The 2pσ level of NaF¹⁹⁺ at R = 1.5 bohr

An electron in ℝ³ has H = −½Δ − 11/r_A − 9/r_B in atomic units, with A and B fixed 1.5 apart. In ξ = (r_A+r_B)/1.5 and η = (r_B−r_A)/1.5, 2pσ has axial angular momentum m = 0, no node in ξ and one node in η. We enclose the 2pσ eigenvalue E.

Bounds are rounded outwards (lower ones down, upper ones up). Gaps and percentages come from the printed numbers, unless stated otherwise.

At R = 0 the level is the 2p state of charge 20, at −50. 1sσ and 2pσ never cross, so at large R they end at −121/2 (n = 1 on A) and −81/2 (n = 1 on B), 2pσ with parabolic numbers n₁ = 0, n₂ = 0. The multipole series −81/2 − 11/R estimates −47.8333, without proof.

With E = −(8/9)p², 2r_Ar_B(H−E) splits into
X = −∂(ξ²−1)∂ + p²(ξ²−1) − 30ξ on ξ > 1 and Y = −∂(1−η²)∂ + p²(1−η²) − 3η on |η| < 1.
Let α be X's lowest eigenvalue, and β Y's second. Both grow with p, and they cancel at the p of 2pσ. So any p and λ with α ≥ λ ≥ −β prove E ≥ −(8/9)p², and the reverse inequalities prove the reverse.

For a lower bound take p = 7.35 and λ = −16.4, and put ν = 30/2p = 100/49 and x = 14.7(ξ−1). Expand in Laguerre functions, f = e^(−x/2) Σ cₖLₖ(x). X is the diagonal 29.4(k+1/2) − ν(ν−1) − 30, plus D†D with D = x d/dx + x/2 − 51/49. D†D is a sum of squares that link neighbouring k. Dropping the squares that reach k ≥ 2 can only lower X + 16.4. It leaves a diagonal tail ≥ 57.7 and this form, exact in the proof and rounded here:
−1.024c₀² + 28.38c₁² + (1.041c₀ + c₁)².
Gaussian elimination, here and below on the exact form, gives the pivots 0.0592 (c₀), 11.1 (c₁). Each negative one counts an eigenvalue under λ, and with no negative pivot, α ≥ −16.4.

On series Σ (2l+1)uₗPₗ(η) of Legendre polynomials, Y − 16.4 has the form Σ [(2l+1)(l²+l−19.4)uₗ² + 3(l+1)(uₗ−uₗ₊₁)² + 54.0225(l+1)(l+2)(uₗ−uₗ₊₂)²/(2l+3)]. Dropping the squares that reach l ≥ 9 leaves a tail ≥ 70.6 and this symmetric 9×9 band matrix:
l | diagonal | to l+1 | to l+2 | pivot
0 | 19.62 | −3 | −36.02 | 19.6
1 | 21.63 | −6 | −64.83 | 21.2
2 | 76.63 | −9 | −92.61 | 4.24
3 | 154.1 | −12 | −120.1 | −506
4 | 272.3 | −15 | −147.3 | 141
5 | 444.2 | −18 | −174.5 | 138
6 | 681.8 | −21 | −201.7 | 211
7 | 768.5 | −24 | – | 267
8 | 1120 | – | – | 763
With one negative pivot, β ≥ 16.4 and E ≥ −(8/9)(7.35)² ≥ −48.02.

For an upper bound keep every square, but set the coefficients with k ≥ 2 or l ≥ 9 to zero, which can only raise α and β. At p = 7.3, λ = −16.4 and ν = 150/73, X + 16.4 gives
−1.167c₀² + 28.03c₁² + (1.055c₀ + c₁)² + (0.05479c₁)²,
which is about −0.054 at (c₀, c₁) = (1, 0), so α < −16.4. Y − 16.4 gives Σ [(2l+1)(l²+l−19.4)uₗ² + 3(l+1)(uₗ−uₗ₊₁)² + 53.29(l+1)(l+2)(uₗ−uₗ₊₂)²/(2l+3)]:
l | diagonal | to l+1 | to l+2 | pivot
0 | 19.13 | −3 | −35.53 | 19.1
1 | 20.75 | −6 | −63.95 | 20.3
2 | 74.88 | −9 | −91.35 | 2.29
3 | 151.6 | −12 | −118.4 | −955
4 | 269.1 | −15 | −145.3 | 123
5 | 440.2 | −18 | −172.2 | 91.6
6 | 677.1 | −21 | −198.9 | −77.5
7 | 991.9 | −24 | – | 2873
8 | 1397 | – | – | 1497
With 2 negative pivots, β < 16.4 and E < −47.36.

Keeping N Laguerre and L Legendre terms, and tuning p, gives these bounds on E. The spreads are the distances between the two bounds on α, and on β, at the true p.
N | L | α spread | β spread | lower | upper | gap/(−E) | time
0 | 0 | – | – | −214 | none | – | 7 ms
2 | 3 | 3×10⁻⁶ | 19 | −142 | −35 | 224% | 10 ms
2 | 5 | 3×10⁻⁶ | 5 | −69.7 | −45.6 | 50% | 10 ms
2 | 7 | 3×10⁻⁶ | 0.5 | −49.3 | −47.6 | 3.6% | 10 ms
2 | 9 | 3×10⁻⁶ | 0.01 | −47.882 | −47.838 | 0.092% | 9 ms
2 | 11 | 3×10⁻⁶ | 0.0002 | −47.84241 | −47.84176 | 0.0014% | 9 ms
2 | 13 | 3×10⁻⁶ | 2×10⁻⁶ | −47.841822 | −47.841809 | 2.7×10⁻⁵% | 7 ms
3 | 15 | 2×10⁻⁹ | 7×10⁻⁹ | −47.841809845 | −47.841809815 | 6.3×10⁻⁸% | 8 ms
The first row, with no squares, solves 2p + 15/p − 225/p² = 31. With long cuts but one whole group of squares omitted, the bound is −170 without p²(1−η²) (255% too low), −67.2 without 3(1−η) (40% too low) and −50.8 without D†D (6.2% too low). The estimate −47.8333 was 0.018% too high.

Uncertified, the eigenfunctions of X and Y for 2pσ have ⟨ξ⟩ = 1.073, ⟨ξ²⟩ = 1.157, ⟨η⟩ = −0.925 and ⟨η²⟩ = 0.861. So ⟨1/r_A⟩ = (4/3)(1.073 − 0.925)/(1.157 − 0.861) = 0.667, ⟨1/r_B⟩ = (4/3)(1.073 + 0.925)/(1.157 − 0.861) = 9.00. Their unrounded values give ⟨−½Δ⟩ = 40.5 and, by the virial theorem, dE/dR = 4.9.

Changing the number of η nodes from 1, cuts that reach a gap of 0.01% before rounding give:
level | ξ, η nodes | p | N | L | E
1sσ | 0, 0 | 8.6 | 2 | 12 | [−66.504, −66.502]
2pσ | 0, 1 | 7.3 | 2 | 11 | [−47.843, −47.841]
3dσ | 0, 2 | 5.1 | 3 | 10 | [−22.738, −22.736]
4fσ | 0, 3 | 4.6 | 3 | 10 | [−18.651, −18.650]
5gσ | 0, 4 | 3.6 | 4 | 10 | [−11.677, −11.676]